Stretching zero-point energy of methyl nitrite

Consider the 6 bonds of methyl nitrite (SMILES CON=O), with the dihedral O–N–O–C near 180°, leaving out all other motion: 1 is N–O (1.170 Å, a = 2.51 Å⁻¹); 2 is N–O (1.410 Å, a = 2.48 Å⁻¹); 3 is C–O (1.422 Å, a = 1.97 Å⁻¹); 4 and 5 are C–H (1.101 Å, a = 1.94 Å⁻¹); 6 is C–H (1.102 Å, a = 1.93 Å⁻¹). With Δrᵢ a bond's extension and aᵢ its Morse parameter, let xᵢ = aᵢΔrᵢ ∈ ℝ, pᵢ = −i∂/∂xᵢ and yᵢ = 1 − exp(−xᵢ). Wilson's kinetic matrix and B3LYP/def2-SVP force constants, rounded and without couplings under 0.4%, give symmetric matrices g and f. In cm⁻¹, H = p·gp + y·fy, with

p·gp = 14.2p₁² + 13.9p₂² + 9.54p₃² + 68.2(p₄² + p₅²) + 67.5p₆² − 5.5p₁p₂ − 3.7p₂p₃ − 3.5(p₃p₄ + p₃p₅ + p₄p₅ + p₄p₆ + p₅p₆) − 3.6p₃p₆,
y·fy = 59800y₁² + 12700y₂² + 34200y₃² + 35400(y₄² + y₅²) + 35900y₆² + 19000y₁y₂ − 1300y₁y₃ + 410y₁y₆ + 4300y₂y₃ − 550(y₂y₄ + y₂y₅) − 1100y₂y₆ + 2600(y₃y₄ + y₃y₅) + 2100y₃y₆ + 490y₄y₅.

Bound its lowest eigenvalue E. All claims are about this model, not about experiment.

Bounds, including any figure marked "at least", are rounded outwards (lower ones down, upper ones up); within lower bounds, ε and d·η/2 are rounded up, and the bonds' energies down. The percentages below come from the printed numbers.

Uncoupled, each bond would be a Morse oscillator with energy √(gᵢᵢfᵢᵢ) − gᵢᵢ/4, in all 917.949 + 416.680 + 568.814 + 2·1536.745 + 1539.804 = 6516.737. Since |2gᵢⱼpᵢpⱼ| ≤ ε(gᵢᵢpᵢ² + gⱼⱼpⱼ²) for ε = |gᵢⱼ|/√(gᵢᵢgⱼⱼ), and likewise for f, paying for the cross terms leaves the shares (0.804, 0.643, 0.63, 0.879, 0.879, 0.877) of the gᵢᵢ and (0.635, 0.499, 0.775, 0.942, 0.942, 0.939) of the fᵢᵢ. So E ≥ 655.57 + 235.75 + 397.62 + 2·1398.89 + 1397.84 = 5484.56, and with one quantum in bond 2 the next level is at least 5942.68.

Completing a square with any vector field F(x) gives p·gp ≥ div F − F·g⁻¹F. Take F = N(y − η) for a matrix N with diagonal d, so that div F = Σdᵢ(1 − yᵢ), and put η = f⁻¹d/2. What remains is a quadratic form, and

E ≥ tr N − d·η/2 whenever f − Nᵀg⁻¹N ⪰ 0.

For N = diag(847.7, 310.8, 521.6, 1486.7, 1486.7, 1470.9) that matrix has the pivots 7120, 906, 2260, 2490, 2030, 5.11, and E ≥ 6124.4 − 50.96. The choice N = √(gf) makes the matrix vanish. Its trace is half the sum of the harmonic frequencies 776.8, 1124.6, 1810.3, 3030.3, 3136.3, 3155.1, which before their rounding is at least 6516.73. It has d = (908.17, 384.83, 562.40, 1552.78, 1552.78, 1555.77) and η = (0.00569, 0.0119, 0.00527, 0.0217, 0.0217, 0.0217), whose unrounded values give d·η/2 ≤ 56.87.

From above, take the product of exp(−bᵢ(1 − mᵢ)xᵢ + bᵢyᵢ), with b = (64.89, 30.23, 59.87, 22.78, 22.78, 23.06) and means ⟨y⟩ = m = (0.00557, 0.0134, 0.0053, 0.0217, 0.0217, 0.0217). Its energy is 3230.77 (kinetic) + 3231.35 (variances) + 57.51 (m·fm). Ritz's method multiplies it by polynomials in y. Each distance below is to the best opposite bound, 6459.86 or 6460.16, relative to the anharmonic correction 56.87.

method | bound | distance | time
N diagonal | ≥ 6073.44 | 680% | 30 ms
N on bonds that meet (22 entries) | ≥ 6418.1 | 74% | 50 ms
N full (36 entries) | ≥ 6459.86 | 0.53% | 20 ms
degree 0 (1 function) | ≤ 6519.7 | 105% | 50 ms
degree 2 (28 functions) | ≤ 6463.1 | 5.7% | 40 ms
degree 4 (210 functions) | ≤ 6460.32 | 0.81% | 60 ms
degree 6 (924 functions) | ≤ 6460.17 | 0.55% | 80 ms
degree 8 (3003 functions) | ≤ 6460.16 | 0.53% | 200 ms

Temple's inequality cannot start, since 5942.68 is 517 below the trial energy. So 6459.86 ≤ E ≤ 6460.16 for methyl nitrite, and the uncoupled value is too high by at least 56.

Forcing some entries of N to zero, and maximizing its trace again, shows what the 5 kinds of pair with the largest |NᵢⱼNⱼᵢ| are worth; the loss is the fall in the lower bound. Couplings are relative to the geometric mean of the diagonal, and the correlation of the y's is the Ritz state's.

pairs | bonds | in g | in f | correlation | loss
(1,2) | N–O, N–O | −0.196 | 0.345 | −0.252 | 100
(4,6) (5,6) | C–H, C–H | −0.026 | 0 | −0.012 | 57
(3,4) (3,5) | C–O, C–H | −0.069 | 0.037 | −0.048 | 38
(4,5) | C–H, C–H | −0.026 | 0.007 | −0.016 | 29
(1,3) | N–O, C–O | 0 | −0.014 | 0.027 | 14

For other masses, recalculate the full N, and the Ritz value at degree 8 with b and m adapted to the new g. A deuteron on bond 4 makes g₄₄ = 36.75 and 6053.08 ≤ E ≤ 6053.39. A deuteron on bond 6 makes g₆₆ = 36.37 and 6052.31 ≤ E ≤ 6052.62. In this model deuterium therefore prefers bond 6 (C–H), by at least 0.46 cm⁻¹.

Gaps and ratios use the printed bounds unless stated. Intermediate decimals and uncertified values are each rounded from full precision. The final lower bound is that of the full N, kept to eight decimals.